The third [3,1]D level of four electrons on a many-valley donor of charge 10, by projecting the repulsion

In an isotropic effective-mass model, four electrons with spin and valley labels are bound to a fixed charge Z = 10. In the continuum and in effective hartree, H = Σᵢ(pᵢ²/2 − 10/rᵢ) + Σᵢ<ⱼ 1/rᵢⱼ. The sector [3,1]D has an orbital function of Young symmetry [3,1] (three electrons can share an orbital, but not four), L = 2 and even parity, with multiplets at E₁ ≤ E₂ ≤ …. Enclose E₃.

Bounds and ranges are rounded outwards (lower ends down, upper ends up), with the blocks' levels rounded down. The shares kept and each step's gap come from the printed numbers.

Without repulsion the orbitals lie at −50/n², and [3,1]D begins with 1s³3d at −155.556; 1s³4d at −153.125; 1s³5d at −152; 1s³6d at −151.389. So E₃ ≥ −152. As Z → ∞ the third level becomes 1s³5d. The hydrogenic Slater integrals of 1s³5d, in units of Z, are F⁰ = 5/8 for 1s²; F⁰ = 402821/10077696, G² = 99875/272097792 for 1s5d.

For a projector P on pair functions, Cauchy–Schwarz gives 1/r₁₂ ≥ P(P r₁₂ P)⁻¹P (Bazley). With a single function this replaces ⟨1/r₁₂⟩ by 1/⟨r₁₂⟩. At Z = 10 the six pairs of 1s³5d [3,1]D are:
pair | number | ⟨1/r₁₂⟩ | ⟨r₁₂⟩ | share kept
1s² [2]S | 3 | F⁰ = 6.250 | 0.2188 | 73%
1s5d [1,1]D | 2 | F⁰ − G²/5 = 0.3990 | 3.454 | 73%
1s5d [2]D | 1 | F⁰ + G²/5 = 0.4004 | 3.454 | 72%
Summed over pairs, that keeps 14.6 of a repulsion of 19.9.

Let P cover all pairs from 1s, 3d–5d, so that an electron outside this set feels no repulsion. Lower all omitted orbitals of each l to the first of them, written for instance ≥6d (Fox). This comparison Hamiltonian splits into blocks. The inner block, with all four in the set, has 255 states, starting at −139.057, −137.844 and −137.081. The others have infinitely degenerate levels. Here are the lowest few, one for each symmetry of the core, which is named by its largest component:
1s³ [3]S + ≥6d: −136.286 − 50/36 ≥ −137.675
1s² [2]S + ≥2p, ≥2p: −95.429 − 50/4 − 50/4 ≥ −120.429
The first undercuts −137.081, so E₃ ≥ −137.675.

Next we add hydrogenic shells or compact orbitals r^(l+j) exp(−20r), j = 0, 1, …, whose one-electron levels are also replaced by lower bounds. Compact (1,1) means one s and one p in all. At each step E₃ lies above the lesser of the two block columns, and below full CI in the same orbitals, all verified in interval arithmetic. Gaps are relative to 18.980, the best CI energy's rise above −152, and times leave out the integrals and the other moves.
step | added | states | inner block's third level | lowest other block | CI | gap | seconds | other moves tried, and their gaps
1 | 1s, 3d–5d | 255 | −137.081 | [3]S + ≥6d at −137.675 | −131.314 | 34% | 0.5 | –
2 | compact (1,1) | 467 | −134.364 | [3]S + ≥6d at −134.956 | −131.620 | 18% | 0.4 | 6d–7d: 27%
3 | 6d–7d | 2310 | −134.562 | [3]S + ≥8d at −134.349 | −132.526 | 11% | 1.2 | compact (2,2,1): 11%
4 | compact (2,2,1) | 6156 | −133.711 | [3]S + ≥8d at −133.499 | −132.869 | 4.4% | 2.6 | 8d: 11%
5 | compact (3,3,2,1) | 18504 | −133.454 | [3]S + ≥8d at −133.242 | −132.984 | 2.5% | 7.6 | 8d: 4.4%; 4f: 4.4%
6 | compact (5,4,3,2) | 50206 | −133.349 | [3]S + ≥8d at −133.138 | −133.020 | 1.7% | 23 | 8d: 2.5%; 4f: 2.5%
Step 3 moves the limiting block's ≥6d to ≥8d, worth 50(1/36 − 1/64) = 0.608, and the bound, now set by the inner block, gains 0.394. Thus −133.349 ≤ E₃ ≤ −133.020, from step 6.

These diagnostics are uncertified, and use unrounded values. The last CI state's repulsion of 18.0 comes mainly from the pair symmetries below. The fourth column is the share that the projection misses in each step's own CI state. The last is how far the third inner level, whichever state that then is, falls if this symmetry's repulsion is dropped.
symmetry | pairs | repulsion | missed at steps 1–6 | fall
[2]S | 3.00 | 17.2 | 27%, 6.6%, 6.6%, 3.1%, 2.2%, 1.8% | 17.6
[1,1]D | 2.00 | 0.542 | 26%, 26%, 1.9%, 1.7%, 1.3%, 0.91% | 0.654
[2]D | 1.00 | 0.271 | 27%, 27%, 2.0%, 1.8%, 1.3%, 0.95% | 0.313
In all 0.31 is missed, 97% of it in [2]S pairs, against a last gap of 0.329. Traces aside, the CI state (in brackets, the inner block's) has 2.999 (2.999) s and 1.000 (1.000) d electrons, and in unscreened orbitals it includes 67% (57%) 1s³6d, 19% (28%) 1s³5d, 9.8% (11%) 1s³4d and 2.5% (2.5%) 1s³3d.

The [3,1]D continuum starts at the lowest [3]S level of three electrons, which a separate calculation puts in [−132.06, −132.05]. So E₃ is bound by 0.96 to 1.30. Step 6's other eigenvalues put E₁ in [−135.117, −134.759] and E₂ in [−133.909, −133.568]. With the inner block's next level in place of its third, the best step gives only E₄ ≥ −133.138, which proves no gap above E₃.

Beyond first order, Δ = E₃ + (38/25)Z² − 1.99484Z lies in [−1.298, −0.968]. Projection and CI at other charges give:
Z = 6 (1s, 3d–7d + 14 compact): E₃ in [−43.989, −43.723], Δ in [−1.239, −0.972]
Z = 18 (1s, 3d–6d + 14 compact): E₃ in [−458.267, −457.464], Δ in [−1.695, −0.891]